Gap of a frustration-free condensate with 4 modes

N bosons with annihilators a, b, c, d have the Hamiltonian H/N, where H = 3B₁†B₁ + 3B₂†B₂ + B₃†B₃ + 2B₄†B₄ + 2B₅†B₅ + 2B₆†B₆ + 3B₇†B₇ and
B₁ = a² − ac
B₂ = a² − d²
B₃ = ab − 2c²
B₄ = ac − ad
B₅ = 2ac − bc
B₆ = b² − 2bd
B₇ = bc − 2c²
Bound the least nonzero level Δ as N → ∞.

All bounds are rounded outwards (lower ones down, upper ones up). The percentage width comes from the printed bounds.

H is a sum of positive terms hᵢⱼ, one for each pair of particles. On monomials in the creation operators it acts by differentiation, and is an integer matrix. Two particles: H = [[12,0,−3,0,0,0,−6], [0,1,0,0,0,−4,0], [−6,0,13,−2,−4,0,0], [0,0,−2,2,0,0,0], [0,0,−4,0,5,−12,0], [0,−2,0,0,−6,32,0], [−6,0,0,0,0,0,6]] on a²,ab,ac,ad,bc,c²,d²; H = [[4,−4], [−8,8]] on b²,bd; and H = 0 on any other pair. So a pair term has norm at most 34.724.

Upper bounds. A condensate φ on which every B vanishes has zero energy. Move one boson to an eigenvector of the weighted sum of ∇B∇Bᵀ/|φ|². That state is an eigenstate of H/N up to an error of order 1/√N, so each nonzero eigenvalue x is at least Δ. For example, by amplitudes a:b:c:d,
1:2:1:1 has [[27,−2,−11,−12], [−2,14,−10,−16], [−11,−10,33,−2], [−12,−16,−2,46]]/7, x(49x³ − 840x² + 4506x − 7508) = 0, so Δ ≤ 3.346.

Lower bounds. H² sums products of pair terms that coincide (≥ 0), share one particle (T) or are disjoint (R ≥ 0). If T + tR ≥ κH for n particles and some fixed t, averaging over the n-subsets of N particles gives T + tR(n − 3)/(N − 3) ≥ κH(N − 2)/(n − 2). For large N the left side is at most H², so Δ ≥ κ/(n − 2).

Lower bounds on Δ as n grows. Knabe's version uses only the n-particle gap ε and the pair term's norm, and the other columns are κ/(n − 2):
n | largest matrix | gap ε of H ≥ | Knabe (ε − 34.724)/(n − 2) | t = 0 | t = 1 | t = 100 | seconds
3 | 20 | 0.4045 | none | fails (≈ −7.7) | fails (≈ −7.7) | fails (≈ −7.7) | 0.02
4 | 35 | 0.9131 | none | fails (≈ −4.7) | fails (≈ −3.8) | 0.200 | 0.04
5 | 56 | 1.556 | none | fails (≈ −3.4) | fails (≈ −2.4) | 2.78 | 0.03
7 | 120 | 3.327 | none | fails (≈ −2.2) | fails (≈ −1.2) | 3.19 | 0.06
10 | 286 | 7.282 | none | fails (≈ −1.4) | fails (≈ −0.30) | 3.287 | 0.3

So 3.287 ≤ Δ ≤ 3.346, a width of 1.8% of the upper bound. A worst state (uncertified) at n = 10, t = 100 has mean composition 18:55:14:13%, against 14.3:57.1:14.3:14.3% for the best condensate above.